Temple's bound for H₈⁷⁺ as a hexagonal bipyramid

Nuclei 1–6 (charge 1) are at height z = 0, 2 from the z axis, at azimuths 0°, 60°, …, 300°; nucleus 7 (charge 1) is at (0,0,1.2); nucleus 8 (charge 1) is at (0,0,−1.2). They are held fixed. An electron in ℝ³, at distances r₁, …, r₈ from them, has H = −½Δ − 1/r₁ − … − 1/r₈ in atomic units. We enclose its ground energy E from a trial function's mean ⟨H⟩ and variance σ².

Bounds are rounded outwards (lower ones down, upper ones up), and gaps come from the printed numbers. Each basis's ⟨H⟩ and Eckart's numerator are rounded up, and ρ and Eckart's denominator down.

The point group D₆h makes the sites within {1–6} and {7,8} equivalent. The distances, which the sums use unrounded, are
site | to 1 | to 2 | to 3 | to 4 | to 5 | to 6 | to 7 | to 8 | others' charge/distance, summed | ⟨H⟩ in its 1s orbital
1 | 0 | 2 | 3.46 | 4 | 3.46 | 2 | 2.33 | 2.33 | 2.68 | −3.10
7 | 2.33 | 2.33 | 2.33 | 2.33 | 2.33 | 2.33 | 0 | 2.4 | 2.99 | −3.40

The ground state has no node, so the group leaves it unchanged, and all trial functions below are invariant too. If ρ is at most the next level of that symmetry, then ⟨(H−E)(H−ρ)⟩ ≥ 0, so E ≥ ⟨H⟩ − σ²/(ρ − ⟨H⟩) once ⟨H⟩ < ρ. Birman–Schwinger with N Sturmian shells on each of the 8 sites and a bounded tail certifies these floors under the first three such levels:
N | lowest | second | third | time
2 | −5.63 | −5.55 | −4.35 | 40 ms
4 | −3.98 | −3.15 | −2.43 | 30 ms
6 | −3.91 | −2.86 | −2.28 | 40 ms
8 | −3.90 | −2.82 | −2.27 | 60 ms
12 | −3.90 | −2.81 | −2.27 | 0.2 s
20 | −3.891 | −2.796 | −2.262 | 4.1 s
So take ρ = −2.8.

As a first trial function u, add up
4e^(−0.6rᵢ²) + 2e^(−4rᵢ²) for i = 1–6;
10e^(−0.6rᵢ²) + 4e^(−4rᵢ²) for i = 7,8.
With T = −½Δ and V = T − H, normalized u has ⟨T⟩ = 0.489, ⟨V⟩ = 4.263, ‖Tu‖² = 0.865, 2⟨Tu,Vu⟩ = 5.461 and ⟨V²⟩ = 19.340. So ⟨H⟩ is in [−3.775, −3.774] and σ² = ‖Hu‖² − ⟨H⟩² ≈ 0.865 − 5.461 + 19.340 − 14.244, from unrounded integrals, is at most 0.500, which gives E ≥ −3.775 − 0.500/0.974 ≥ −4.29.

Now give each site Gaussians with exponents 0.03×2.5ʲ, j = 0–31 for s, 1–10 for p, 1–6 for d and 2–4 for f, and keep their combinations of that symmetry; the interval integrals take 29 s. Temple uses the Ritz vector, and Lehmann's bound is Temple's maximized over the basis, which grows in j or in angular momentum, whichever gives the smaller σ². The split is the percentage of σ² within 0.1 of a site, from 0.1 to 1, and beyond 1 (uncertified).
basis | size | ⟨H⟩ | σ² ≤ | split | Temple | Lehmann | its gap/(−E)
s, j≤3 | 8 | −3.758 | 0.638 | 26/47/27 | −4.43 | −4.36 | 15%
sp, j≤3 | 14 | −3.846 | 0.401 | 36/54/10 | −4.23 | −4.21 | 9.4%
sp, j≤6 | 26 | −3.886 | 0.213 | 82/15/3 | −4.09 | −4.06 | 4.5%
sp, j≤10 | 42 | −3.8876 | 0.0509 | 77/10/13 | −3.935 | −3.930 | 1.1%
sp, j≤15 | 52 | −3.8876 | 0.0169 | 31/28/41 | −3.904 | −3.899 | 0.29%
spd, j≤15 | 70 | −3.88955 | 0.00443 | 93/3/4 | −3.8937 | −3.8935 | 0.10%
spd, j≤20 | 80 | −3.889557 | 0.000763 | 60/19/21 | −3.89026 | −3.89014 | 0.015%
spd, j≤25 | 90 | −3.889557 | 0.000403 | 25/35/40 | −3.88993 | −3.88981 | 0.0065%
spdf, j≤25 | 99 | −3.8895837 | 5.87×10⁻⁵ | 76/11/13 | −3.889638 | −3.889635 | 0.0013%
spdf, j≤31 | 111 | −3.8895837 | 1.96×10⁻⁵ | 26/34/40 | −3.889602 | −3.889599 | 0.00039%
In the last row Temple's bound is 1.96×10⁻⁵/1.09 ≈ 1.8×10⁻⁵ under ⟨H⟩, and beats the Sturmian floor −3.891.

Raising the top exponent from 27940 to 2.7×10⁶ divides σ² by 5.8 and lifts Temple's bound by 0.0034, while the unrounded ⟨H⟩ moves by 6×10⁻⁹. A missing cusp costs variance in proportion to (charge × ψ)² at the site. The best ψ has |ψ| = 0.17 at {1–6} and |ψ| = 0.33 at {7,8}, which, counting every site, predicts shares of 44% and 56%; within 0.1 of the sites, the row spd, j≤15 has 44% and 56%. In the row sp, j≤15, Lehmann's vector cuts Temple's error, measured from −3.8895837, 1.5-fold although only 96% of it is the wanted state; 4% is the last row's second Ritz state, at −2.79.

Leaving out some of the 111 functions moves the two unrounded bounds as follows:
left out | ⟨H⟩ rises by | Lehmann falls by
j>10 | 5.1×10⁻⁶ | 0.034
exponents up to 0.075 | 2.5×10⁻⁷ | 1.2×10⁻⁶
p | 0.0016 | 0.010
d | 0.00048 | 0.0021
f | 2.6×10⁻⁵ | 0.00017
those on {1–6} | 0.018 | 0.017
those on {7,8} | 0.024 | 0.0081

The second level's floor from N = 2, −5.55, is under E itself and can't serve as ρ. With ρ = −3.15 from N = 4, Temple's last gap would be 2.7×10⁻⁵ in place of 1.8×10⁻⁵. Ignoring symmetry, ρ couldn't exceed the first excited level, about −3.289 (uncertified), which would widen the gap at least 1.8-fold. Lehmann's method with two levels under ρ = −2.27 gives E ≥ −3.889594. Its floor for the second level of this symmetry, with the second Ritz value, puts that level in [−2.79451, −2.79435], which is [1.09507, 1.09525] above E. By Eckart's inequality, at most (⟨H⟩ − E)/(ρ − E) ≤ 1.1×10⁻⁵/1.08 ≤ 1.1×10⁻⁵ of the last Ritz vector's squared norm lies outside the true state. Altogether −3.889594 ≤ E ≤ −3.8895837.